A one-dimensional mixture of two Bose gases and three Fermi gases with contact repulsion

Spinless particles fill an infinite line, with ħ = 1, total density 1 and pair potentials λc δ(x − x′). We bound the ground-state energy per particle, E, at λ = 0.02, 0.1, 0.5 and 2.

Species | Density | Mass | c with A | c with B | c with C | c with D | c with E
A (boson) | 0.3 | 1 | 4 | 3 | 3 | 1 | 4
B (boson) | 0.1 | 1 | 3 | 4 | 1 | 3 | 3
C (fermion) | 0.3 | 1 | 3 | 1 | – | 2 | 1
D (fermion) | 0.1 | 4 | 1 | 3 | 2 | – | 3
E (fermion) | 0.2 | 2 | 4 | 3 | 1 | 3 | –

Bounds on E and e(γ) are rounded outwards (lower ones down, upper ones up). Gaps come from the printed numbers.

A Lieb–Liniger gas of density n, inverse mass μ and coupling g has the energy density μn³e(γ)/2, with γ = g/(μn). Here e rises from γ at weak coupling to π²/3, and is enclosed from its integral equation, at the unrounded γ. The lowest state of any symmetry is bosonic, so this is a lower bound for any set of species that share μ and g. Split H into such pieces, where the μ's of those that hold a species add to at most its 1/mass, and the g's of those that hold a pair to at most its λc. The pieces' energies add to a lower bound. Like fermions never meet, so their coupling counts as ∞.

λ | Piece | n | μ | g | γ | e(γ) ≥ | Energy
0.02 | ABCDE | 1 | 0.024 | 0.02 | 0.833 | 0.5547 | 0.00666
0.02 | ABE | 0.6 | 0.08 | 0.04 | 0.833 | 0.5547 | 0.00479
0.02 | AC | 0.6 | 0.014 | 0.02 | 2.38 | 1.175 | 0.00178
0.02 | BD | 0.2 | 0.043 | 0.02 | 2.33 | 1.158 | 0.00020
0.02 | CD | 0.4 | 0.0058 | 0.02 | 8.62 | 2.202 | 0.00041
0.02 | DE | 0.3 | 0.022 | 0.04 | 6.06 | 1.926 | 0.00057
0.02 | C | 0.3 | 0.9562 | ∞ | ∞ | 3.289 | 0.04246
0.02 | D | 0.1 | 0.1552 | ∞ | ∞ | 3.289 | 0.00026
0.02 | E | 0.2 | 0.374 | ∞ | ∞ | 3.289 | 0.00492
So E ≥ 0.0620. Unused coupling: AC 0.02, AE 0.02, BD 0.02.
0.1 | ABCDE | 1 | 0.11 | 0.1 | 0.909 | 0.5938 | 0.0327
0.1 | ABE | 0.6 | 0.32 | 0.2 | 1.04 | 0.6593 | 0.0228
0.1 | AC | 0.6 | 0.072 | 0.1 | 2.31 | 1.154 | 0.0090
0.1 | BD | 0.2 | 0.042 | 0.053 | 6.31 | 1.959 | 0.0003
0.1 | CD | 0.4 | 0.027 | 0.1 | 9.26 | 2.255 | 0.0019
0.1 | DE | 0.3 | 0.068 | 0.2 | 9.80 | 2.296 | 0.0021
0.1 | B | 0.1 | 0.528 | 0.047 | 0.890 | 0.5841 | 0.0002
0.1 | C | 0.3 | 0.791 | ∞ | ∞ | 3.289 | 0.0351
0.1 | D | 0.1 | 0.003 | ∞ | ∞ | 3.289 | 5×10⁻⁶
0.1 | E | 0.2 | 0.002 | ∞ | ∞ | 3.289 | 0.00003
So E ≥ 0.104. Unused coupling: AC 0.1, AE 0.1, BD 0.147.
0.5 | ABCDE | 1 | 0.248 | 0.5 | 2.02 | 1.055 | 0.1308
0.5 | ABE | 0.6 | 0.252 | 0.5 | 3.31 | 1.429 | 0.0389
0.5 | AC | 0.6 | 0.5 | 1 | 3.33 | 1.435 | 0.0775
0.5 | CD | 0.4 | 0.00194 | 0.5 | 644 | 3.269 | 0.0002
0.5 | B | 0.1 | 0.5 | 1 | 20.0 | 2.724 | 0.0007
0.5 | C | 0.3 | 0.25006 | ∞ | ∞ | 3.289 | 0.0111
0.5 | D | 0.1 | 0.00006 | ∞ | ∞ | 3.289 | 1×10⁻⁷
So E ≥ 0.259. Unused coupling: AB 0.5, AE 1, BD 1, BE 0.5, DE 1.
2 | ABCDE | 1 | 0.25 | 1.4 | 5.60 | 1.8621 | 0.23276
2 | ABCE | 0.9 | 0.14 | 0.583 | 4.63 | 1.7046 | 0.08699
2 | ABE | 0.6 | 0.11 | 2 | 30.3 | 2.8968 | 0.03441
2 | AC | 0.6 | 0.5 | 4 | 13.3 | 2.5015 | 0.13508
2 | B | 0.1 | 0.5 | 4.017 | 80.3 | 3.1321 | 0.00078
2 | C | 0.3 | 0.11 | ∞ | ∞ | 3.2898 | 0.00489
So E ≥ 0.494. Unused coupling: AA 0.017, AB 2.017, AC 0.017, AD 0.6, AE 4.017, BC 0.017, BD 4.6, BE 2.017, CD 2.6, CE 0.017, DE 4.6.

From above, a group of species shares one Lieb–Liniger wavefunction, with μ averaged over its particles and g over its pairs. Groups that overlap are independent, and add the mean field λc n n′ for each two of their species. Separate domains divide the line; n is then the density inside one, and its energy is weighted by its share.

λ | Group | Domain (share) | n | μ | g | γ | e(γ) ≤ | Energy
0.02 | AB | 1 (1) | 0.4 | 1 | 0.0725 | 0.181 | 0.1507 | 0.00482
0.02 | C | 1 (1) | 0.3 | 1 | ∞ | ∞ | 3.290 | 0.04442
0.02 | D | 1 (1) | 0.1 | 0.25 | ∞ | ∞ | 3.290 | 0.00041
0.02 | E | 1 (1) | 0.2 | 0.5 | ∞ | ∞ | 3.290 | 0.00658
Mean field adds 0.01680, so E ≤ 0.0731.
0.1 | AB | 1 (1) | 0.4 | 1 | 0.3625 | 0.906 | 0.5925 | 0.0190
0.1 | C | 1 (1) | 0.3 | 1 | ∞ | ∞ | 3.290 | 0.0444
0.1 | D | 1 (1) | 0.1 | 0.25 | ∞ | ∞ | 3.290 | 0.0004
0.1 | E | 1 (1) | 0.2 | 0.5 | ∞ | ∞ | 3.290 | 0.0066
Mean field adds 0.0840, so E ≤ 0.155.
0.5 | A | 1 (0.36) | 5/6 | 1 | 2 | 2.40 | 1.182 | 0.1231
0.5 | D | 1 (0.36) | 5/18 | 0.25 | ∞ | ∞ | 3.290 | 0.0032
0.5 | B | 2 (0.64) | 5/32 | 1 | 2 | 12.8 | 2.477 | 0.0030
0.5 | C | 2 (0.64) | 15/32 | 1 | ∞ | ∞ | 3.290 | 0.1084
0.5 | E | 2 (0.64) | 5/16 | 0.5 | ∞ | ∞ | 3.290 | 0.0161
Mean field adds 0.1589, so E ≤ 0.413.
2 | A | 1 (0.34) | 15/17 | 1 | 8 | 9.07 | 2.241 | 0.2617
2 | BE | 2 (0.57) | 10/19 | 2/3 | ∞ | ∞ | 3.290 | 0.0911
2 | C | 2 (0.57) | 10/19 | 1 | ∞ | ∞ | 3.290 | 0.1367
2 | D | 3 (0.09) | 10/9 | 0.25 | ∞ | ∞ | 3.290 | 0.0508
Mean field adds 0.3158, so E ≤ 0.857.

Method | λ = 0.02 | λ = 0.1 | λ = 0.5 | λ = 2
E ≥, pieces of one species (0.04 s per λ) | 0.0545 | 0.062 | 0.079 | 0.091
E ≥, pieces of up to two species (0.2 s) | 0.0578 | 0.082 | 0.177 | 0.288
E ≥, pieces of up to three species (0.3 s) | 0.0611 | 0.099 | 0.241 | 0.444
E ≥, pieces of up to four species (0.5 s) | 0.0617 | 0.102 | 0.250 | 0.477
E ≥, pieces of up to five species (0.5 s) | 0.0620 | 0.104 | 0.259 | 0.494
E ≤, all independent | 0.0732 | 0.156 | 0.545 | 1.952
E ≤, one group | 1.3571 | 1.358 | 1.358 | 1.358
E ≤, all apart | 0.3495 | 0.496 | 0.785 | 1.077
E ≤, best grouping | 0.0731 | 0.155 | 0.413 | 0.857
best gap/upper bound | 15% | 33% | 37% | 42%